Lower bounds from smaller clusters, for charges (−2, −1, +2, +1, −1) of masses (3, 1.5, 1, 1, 1)

Five point charges move in continuous three-dimensional space, with H = Σ pᵢ²/2mᵢ + Σᵢ<ⱼ qᵢqⱼ/rᵢⱼ and ħ = 1. Particles 1 to 5 have charges −2, −1, +2, +1, −1 and masses 3, 1.5, 1, 1, 1. E is the bottom of the spectrum, at zero total momentum. Labels such as 13 name groups of particles. Bound E by splitting H.

Bounds are rounded outwards (lower ones down, upper ones up). Gaps, and percentages of them, come from the printed numbers.

If H is split into pieces, E is at least the sum of their ground energies. An attraction −g/r with kinetic energy νk²/2, where the momentum k is conjugate to the separation, has the ground energy −g²/(2ν). An isolated pair has ν = 1/mᵢ + 1/mⱼ:
attracting pairs | g | ν | energy alone
13 | 4 | 4/3 | −6
14 | 2 | 4/3 | −1.5
23 | 2 | 5/3 | −1.2
24 | 1 | 5/3 | −0.3
35 | 2 | 2 | −1
45 | 1 | 2 | −0.25

Drop the repulsions (12, 15, 25, 34) and divide each particle's kinetic energy equally among its attractions. Rounded down, the pairs get ν₁₃ = ν₁₄ = 0.5; ν₂₃ = ν₂₄ = 2/3; ν₃₅ = ν₄₅ = 5/6, so E ≥ −½[16/0.5 + 4/0.5 + 4/(2/3) + 1/(2/3) + 4/(5/6) + 1/(5/6)] = −26.750. Better, particle 1 gives all to 13; 2 gives all to 23; 3 gives all to 13; 4 gives 0.67 to 14 and 0.33 to 24; 5 gives 0.67 to 35 and 0.33 to 45. Then ν₁₃ = 4/3; ν₁₄ = ν₃₅ = 0.67; ν₂₃ = 2/3; ν₂₄ = ν₄₅ = 0.33, and E ≥ −½[16/(4/3) + 2 × 4/0.67 + 4/(2/3) + 2 × 1/0.33] ≥ −18.001.

At zero total momentum p₁ can be eliminated, and any combination Σcₙpₙ with cⱼ − cᵢ = 1 (and c₁ = 0) is conjugate to the separation of i and j. A semidefinite program picks
k₁₃ = 0.392p₂ + p₃ + 0.249p₄ + 0.385p₅, ν₁₃ = 1.236
k₁₄ = 0.251p₂ + 0.101p₃ + p₄ + 0.26p₅, ν₁₄ = 0.971
k₂₃ = −0.771p₂ + 0.229p₃ − 0.139p₄ − 0.065p₅, ν₂₃ = 1.008
k₂₄ = −0.497p₂ − 0.039p₃ + 0.503p₄ + 0.023p₅, ν₂₄ = 0.592
k₃₅ = 0.045p₂ − 0.165p₃ + 0.106p₄ + 0.835p₅, ν₃₅ = 1.192
k₄₅ = −0.013p₂ + 0.029p₃ − 0.391p₄ + 0.609p₅, ν₄₅ = 0.668
To three decimals, Σνk² is 0.999p₂² + 1.333p₃² + 1.332p₄² + 1.332p₅² + 0.667p₂·p₃ + 0.667p₂·p₄ + 0.666p₂·p₅ + 0.667p₃·p₄ + 0.667p₃·p₅ + 0.667p₄·p₅, and twice the kinetic energy is p₂² + 1.333p₃² + 1.333p₄² + 1.333p₅² + 0.667p₂·p₃ + 0.667p₂·p₄ + 0.667p₂·p₅ + 0.667p₃·p₄ + 0.667p₃·p₅ + 0.667p₄·p₅. Unrounded, the latter minus the former is positive semidefinite. So E ≥ −½[16/1.236 + 4/0.971 + 4/1.008 + 1/0.592 + 4/1.192 + 1/0.668] ≥ −13.788.

A triple can also keep part of a repulsion. Each takes a positive part of the kinetic form, which fixes its three ν (rounded here, with their shares of the isolated values; the rest of each is spent in triples that lack that pair). Its energy is at least inf (hφ)/φ for its Hamiltonian h and any φ > 0 (Barta). Here log φ is a polynomial of 255 terms in compactified distances, and Bernstein expansions verify the infimum. With optimized shares:
134: potential −1.48/r₁₃ − 2/r₁₄ + 1.98/r₃₄, with ν₁₃ = 0.4865 (36%), ν₁₄ = 0.8872 (67%), ν₃₄ = 0.5510 (28%). Its pair 14 alone would have −2.254, and the triple is above −2.2768.
234: potential −0.02/r₂₃ − 0.03/r₂₄ + 0.02/r₃₄, with ν₂₃ = 0.03356 (2.0%), ν₂₄ = 0.04807 (2.9%), ν₃₄ = 0.00152 (0.076%). Its pair 24 alone would have −0.00936, and the triple is above −0.0107.
123: potential −1.32/r₁₃ − 1.98/r₂₃ + 2/r₁₂, with ν₁₃ = 0.4421 (33%), ν₂₃ = 0.9944 (60%), ν₁₂ = 0.2342 (23%). Its pair 23 alone would have −1.971, and the triple is above −1.9886.
135: potential −1.2/r₁₃ − 2/r₃₅ + 2/r₁₅, with ν₁₃ = 0.4045 (30%), ν₃₅ = 1.1236 (56%), ν₁₅ = 0.3074 (23%). Its pair 13 alone would have −1.780, and the triple is above −1.7930.
245: potential −0.97/r₂₄ − 1/r₄₅ + 1/r₂₅, with ν₂₄ = 1.328 (80%), ν₄₅ = 1.493 (75%), ν₂₅ = 0.783 (47%). Its pair 24 alone would have −0.3543, and the triple is above −0.3672.
No attraction goes to 235, 124, 145 or 345. So E ≥ −2.2768 − 0.0107 − 1.9886 − 1.7930 − 0.3672 ≥ −6.437.

From above, the separately calculated fragments 245 + 13 give E ≤ −6.300, which 300 correlated Gaussians don't improve. Relative to that energy:
pieces | E ≥ | gap | seconds
pairs, equal shares | −26.750 | 325% | –
pairs, tuned shares | −18.001 | 186% | –
pairs, mixed momenta | −13.788 | 119% | 0.05
triples | −6.437 | 2.2% | 110
Thus −6.437 ≤ E ≤ −6.300, from the row for triples. Triples close 98% of the gap that pairs leave.

The rest is uncertified. The triples' own trial energies add up to −6.381, so up to about 41% of their gap comes from bounding them, and the rest from the splitting. With the repulsions dropped, the best triples would give about −13.5. The last column is the loss, relative to |E|, of the best splitting without that triple and its copies.
triple | loss without it
134 | 24%
234 | under 0.5%
123 | 30%
135 | 24%
245 | 5.8%